Sums of squares for a spin-½ chain with XXX, XZ, ZX, ZZ and X terms

Each site n ∈ ℤ has a spin ½, with Pauli matrices Xₙ, Yₙ, Zₙ, and

H = Σₙ [XₙXₙ₊₁Xₙ₊₂ + XₙZₙ₊₁ + ZₙXₙ₊₁ − ZₙZₙ₊₁ + 1.5 Xₙ].

Bound the ground-state energy per site, e, by writing H as a constant plus squares.

Bounds are rounded outwards (lower ones down, upper ones up). Gaps come from the printed numbers.

Term by term, e ≥ −5.5. Anticommuting terms do better, with a term shared among its translates where that helps: (X₁Z₂ − Z₁Z₂ + 1.5X₂)² = 4.25 and (X₁X₂X₃ + 0.5Z₁X₂ + 0.5Z₂X₃)² = 1.5, so e ≥ −√4.25 − √1.5 ≥ −3.287.

A square A†A has a nonnegative mean, and a Pauli string's lies in [−1, 1]. Write ≃ for equality once summed over translates.
A = 5 + 11X₂ − 3X₃ + 2Z₃ − 5iX₁Y₂ + 3iZ₁Y₂ has A†A = 193 + 110X₂ − 30X₃ + 20Z₃ + 110X₁Z₂ − 66Z₁Z₂ − 66X₂X₃ + 44X₂Z₃ ≃ 193 + 80X₁ + 20Z₁ − 66X₁X₂ + 154X₁Z₂ − 66Z₁Z₂.
B = 10 + 5X₃ − Z₃ − 3iX₁Y₂ + 2iY₁Z₂ − iZ₁Y₂ + 3Z₃X₄ − 3Z₃Z₄ + 5X₁X₂X₃ has B†B = 183 + 100X₃ − 20Z₃ − 6X₄ + 6Z₄ + 46X₁X₂ + 12Z₁X₂ + 30Z₂X₃ + 60Z₃X₄ − 60Z₃Z₄ + 100X₁X₂X₃ ≃ 183 + 94X₁ − 14Z₁ + 46X₁X₂ + 102Z₁X₂ − 60Z₁Z₂ + 100X₁X₂X₃.
The summand of H is then ≃ 0.00649 A†A + 0.00952 B†B − 2.99473 + 0.08592 X₁ + 0.00348 Z₁ − 0.00958 X₁X₂ + 0.00054 X₁Z₂ + 0.02896 Z₁X₂ − 0.00046 Z₁Z₂ + 0.048 X₁X₂X₃, so e ≥ −3.17167, after subtracting the sizes of the leftover strings.

A better choice:
C = 11 + iY₁ + iY₂ + 4X₃ − 4iY₃ + 8Z₃X₄ − 5Z₃Z₄ + 4X₁X₂X₃ has C†C = 260 + 88X₃ + 32Z₃ + 32X₁X₂ + 2Y₁Y₂ − 8Y₂Y₃ − 64X₃X₄ + 40X₃Z₄ + 176Z₃X₄ − 110Z₃Z₄ − 8Y₁Y₃ + 88X₁X₂X₃ + 32X₁X₂Z₃ − 8X₁Z₂X₃ − 8Z₁X₂X₃ ≃ 260 + 88X₁ + 32Z₁ − 32X₁X₂ + 40X₁Z₂ − 6Y₁Y₂ + 176Z₁X₂ − 110Z₁Z₂ − 8Y₁Y₃ + 88X₁X₂X₃ + 32X₁X₂Z₃ − 8X₁Z₂X₃ − 8Z₁X₂X₃.
D = 9 + 4X₂ − 3iY₂ + iY₃ + iY₄ + 6X₁Z₂ − 4Z₁Z₂ + 3X₂X₃X₄ has D†D = 169 + 72X₂ + 24Z₂ − 36X₁X₂ + 108X₁Z₂ + 24Z₁X₂ − 72Z₁Z₂ − 6Y₂Y₃ + 24X₃X₄ + 2Y₃Y₄ − 6Y₂Y₄ + 54X₂X₃X₄ − 6X₂X₃Z₄ − 6X₂Z₃X₄ + 18Z₂X₃X₄ ≃ 169 + 72X₁ + 24Z₁ − 12X₁X₂ + 108X₁Z₂ − 4Y₁Y₂ + 24Z₁X₂ − 72Z₁Z₂ − 6Y₁Y₃ + 54X₁X₂X₃ − 6X₁X₂Z₃ − 6X₁Z₂X₃ + 18Z₁X₂X₃.
E = 9 + 2iY₁ + X₂ + iY₂ + 6X₃ + 4iY₃ + 2X₁Z₂ + 3X₁X₂X₃ has E†E = 152 + 18X₂ − 2Z₂ + 108X₃ − 48Z₃ + 40X₁X₂ + 36X₁Z₂ + 4Y₁Y₂ − 8Z₁Z₂ + 12X₂X₃ + 8Y₂Y₃ + 6X₁X₃ + 16Y₁Y₃ + 54X₁X₂X₃ − 24X₁X₂Z₃ + 18X₁Z₂X₃ − 12Z₁X₂X₃ ≃ 152 + 126X₁ − 50Z₁ + 52X₁X₂ + 36X₁Z₂ + 12Y₁Y₂ − 8Z₁Z₂ + 6X₁X₃ + 16Y₁Y₃ + 54X₁X₂X₃ − 24X₁X₂Z₃ + 18X₁Z₂X₃ − 12Z₁X₂X₃.
F = 1 + X₁ + iY₁ has F†F = 3 + 2X₁ − 2Z₁.
The summand of H is then ≃ 0.00487 C†C + 0.00594 D†D + 0.00454 E†E + 0.036 F†F − 3.06814 − 0.00028 X₁ + 0.0006 Z₁ − 0.00896 X₁X₂ + 0.00024 X₁Z₂ − 0.0015 Y₁Y₂ + 0.00032 Z₁X₂ − 0.0003 Z₁Z₂ − 0.02724 X₁X₃ + 0.00196 Y₁Y₃ + 0.00552 X₁X₂X₃ − 0.01124 X₁X₂Z₃ − 0.00712 X₁Z₂X₃ − 0.01348 Z₁X₂X₃, so e ≥ −3.1469, after subtracting the sizes of the leftover strings.

Matrix-product states of bond dimension χ give e ≤ −3.0762 (χ = 2), −3.077541 (χ = 4) and −3.077542 (χ = 8 to 32). From its unrounded means, the best has ⟨C†C⟩ = 2.15, ⟨D†D⟩ = 0.86, ⟨E†E⟩ = 1.44 and ⟨F†F⟩ = 0.284. With their weights these contribute 0.0105 + 0.0051 + 0.0065 + 0.0102 = 0.0323 to its excess of about 0.0694 over −3.1469, and the leftover strings the rest. The best product state found has −3.064592, which puts the correlation energy at about 0.012950. Gaps to −3.077542 below are fractions of that.

A semidefinite program finds the best squares built from all strings, of limited length, in a window of sites, with leftover terms of H bounded by their size:

most factors | most sites spanned | window | strings | e ≥ | gap | time
1 | 1 | 4 | 13 | −3.650 | 44× | 0.02 s
1 | 1 | 12 | 37 | −3.649 | 44× | 0.03 s
2 | 2 | 4 | 40 | −3.0821 | 35% | 0.04 s
2 | 2 | 10 | 112 | −3.07806 | 4.0% | 0.4 s
2 | 3 | 6 | 100 | −3.07769 | 1.1% | 0.3 s
3 | 3 | 4 | 112 | −3.0815 | 31% | 0.2 s
3 | 3 | 6 | 208 | −3.07768 | 1.1% | 2 s
2 | 3 | 10 | 184 | −3.077566 | 0.19% | 3 s

So −3.077566 ≤ e ≤ −3.077542. The lower bound comes from the row (2, 3, 10), by a separate certificate that is not printed. The row (2, 3, 6) falls from −3.07769 to −3.07775 when the squares may not use Yₙ anywhere, −3.07774 without Zₙ, −3.07771 without Xₙ, −3.07771 without ZₙZₙ₊₁, −3.07770 without XₙYₙ₊₁, −3.07770 without YₙXₙ₊₁, −3.07770 without XₙZₙ₊₁ and −3.07770 without ZₙXₙ₊₁. Other strings, which it uses no more than these, were not tested.

uncertified mean | best row's optimum | trial state
XₙXₙ₊₁Xₙ₊₂ | −0.681 | −0.681
XₙZₙ₊₁ | −0.406 | −0.406
ZₙXₙ₊₁ | −0.406 | −0.406
ZₙZₙ₊₁ | 0.289 | 0.289
Xₙ | −0.864 | −0.864
Zₙ | 0.494 | 0.494
XₙXₙ₊₁ | 0.762 | 0.762
YₙYₙ₊₁ | −0.053 | −0.053
XₙXₙ₊₂ | 0.753 | 0.753